Seven quantum particles joined as a network of 9 bonds: bounds from springs

Seven distinguishable particles of mass 1 move in the two-dimensional continuum at zero total momentum. They are bonded along 12, 16, 23, 27, 34, 35, 36, 45, 56, and H = Σpᵢ²/2mᵢ + Σ_bonds v(r), with ħ = 1. Bound the ground-state energy E for v = −1/√r and v = r^(3/2).

Bounds are rounded outwards (lower ones down, upper ones up), and the constants in their formulas in the safe direction. Percentages come from the printed numbers.

If the kinetic energy is at least Σap², with each p conjugate to its bond, then E is at least the sum of the lowest levels e(a) of ap² + v. The naive split divides each particle's 1/2m equally among its bonds. Any springs kr²/2 on the bonds give a split that wastes nothing: if their ground state has ⟨r²⟩ = D on a bond, then a = kD²/2 and p = Σₗ⟨rₗ·r⟩pₗ/⟨r²⟩ (optimized Hall–Post). In the tables D, a and e are rounded down in turn, and sums count each bond of a row. For k = 1 the normal modes' z = ω² solve z⁶ − 18z⁵ + 127z⁴ − 444z³ + 796z² − 674z + 203 = 0, and are 0.6491, 1.407, 2.787, 3.387, 4.321, 5.449, so Σω = ΣD ≈ 9.915.
bonds | naive a | D | a
12 | 1/4 + 1/6 = 5/12 | 1.157696 | 0.670130
16 | 1/4 + 1/6 = 5/12 | 1.156912 | 0.669222
23 | 1/6 + 1/8 = 7/24 | 1.091735 | 0.595942
27 | 1/6 + 1/2 = 2/3 | 1.324185 | 0.876732
34 | 1/8 + 1/4 = 3/8 | 1.074056 | 0.576798
35 | 1/8 + 1/6 = 7/24 | 0.966225 | 0.466795
36 | 1/8 + 1/6 = 7/24 | 0.992366 | 0.492395
45 | 1/4 + 1/6 = 5/12 | 1.100467 | 0.605513
56 | 1/6 + 1/6 = 1/3 | 1.051032 | 0.552334

For v = −1/√r, scaling gives e(a) ≥ −0.645655/a^(1/3). The best springs obey k ∝ 1/D^(5/4), solved by iteration (0.06 s) and rounded.
bond | naive e | e at k = 1 | tuned k | D | a | e
12 | −0.8645 | −0.7379 | 0.65 | 1.4199 | 0.6552 | −0.7434
16 | −0.8645 | −0.7382 | 0.67 | 1.3844 | 0.6420 | −0.7485
23 | −0.9736 | −0.7673 | 0.75 | 1.2703 | 0.6051 | −0.7634
27 | −0.7391 | −0.6746 | 0.43 | 1.9836 | 0.8459 | −0.6827
34 | −0.8954 | −0.7757 | 0.83 | 1.1711 | 0.5691 | −0.7792
35 | −0.9736 | −0.8324 | 1 | 1.0075 | 0.5075 | −0.8095
36 | −0.9736 | −0.8177 | 0.95 | 1.0523 | 0.5259 | −0.7999
45 | −0.8645 | −0.7632 | 0.8 | 1.2060 | 0.5817 | −0.7735
56 | −0.9312 | −0.7870 | 0.88 | 1.1172 | 0.5491 | −0.7885
Summing over bonds gives E ≥ −8.0800 (naive), −6.8940 (k = 1) and −6.8886 (tuned k). Parabolas α + 0.153 kr²/2 that touch v lie above it, so envelope theory gives Σα + Σω ≤ −8.3978 + 8.5838 × √0.153, and E ≤ −5.0402. A Gaussian with variances sD has ⟨H⟩ ≤ 2.1460/s − 8.7548/s^(1/4), so E ≤ −6.6093 at s = 0.974. Write it as exp(−ρ²/4s). Any function of this hyperradius ρ sees at most −0.71534∇² − 15.857/√ρ in 12 dimensions, the operator that reproduces those terms, so E ≤ −6.6627.
Thus −6.8886 ≤ E ≤ −6.6627. Relative to the best upper bound, the three splits fall short by 21%, 3.5% and 3.4%, and the envelope misses by 24%. Tuning the springs closes 2% of the gap left at k = 1.

For v = r^(3/2), scaling gives e(a) ≥ 1.88446 a^(3/7). The best springs obey k ∝ 1/D^(1/4), solved by iteration (0.05 s) and rounded.
bond | naive e | e at k = 1 | tuned k | D | a | e
12 | 1.294 | 1.587390 | 0.95 | 1.186123 | 0.668271 | 1.585501
16 | 1.294 | 1.586467 | 0.95 | 1.183582 | 0.665411 | 1.582589
23 | 1.111 | 1.509544 | 0.97 | 1.110260 | 0.597848 | 1.511611
27 | 1.583 | 1.781153 | 0.92 | 1.378514 | 0.874138 | 1.778892
34 | 1.237 | 1.488567 | 0.97 | 1.088368 | 0.574504 | 1.486027
35 | 1.111 | 1.359514 | 1 | 0.972421 | 0.472801 | 1.366983
36 | 1.111 | 1.390981 | 0.99 | 1.001294 | 0.496281 | 1.395675
45 | 1.294 | 1.519886 | 0.97 | 1.115055 | 0.603023 | 1.517205
56 | 1.176 | 1.461174 | 0.98 | 1.060997 | 0.551600 | 1.460341
Summing over bonds gives E ≥ 11.211 (naive), 13.684676 (k = 1) and 13.684824 (tuned k). Parabolas α + 1.6 kr²/2 that touch v lie above it, so envelope theory gives Σα + Σω ≤ 2.060 + 9.738 × √1.6, and E ≤ 14.378. A Gaussian with variances sD has ⟨H⟩ ≤ 2.43431/s + 15.1499 s^(3/4), so E ≤ 13.700 at s = 0.415. Functions of its hyperradius see at most −0.811437∇² + 2.38622 ρ^(3/2) in 12 dimensions, so E ≤ 13.696.
Thus 13.684824 ≤ E ≤ 13.696. Relative to the best upper bound, the three splits fall short by 18%, 0.083% and 0.082%, and the envelope misses by 5.0%. Tuning the springs closes 1% of the gap left at k = 1.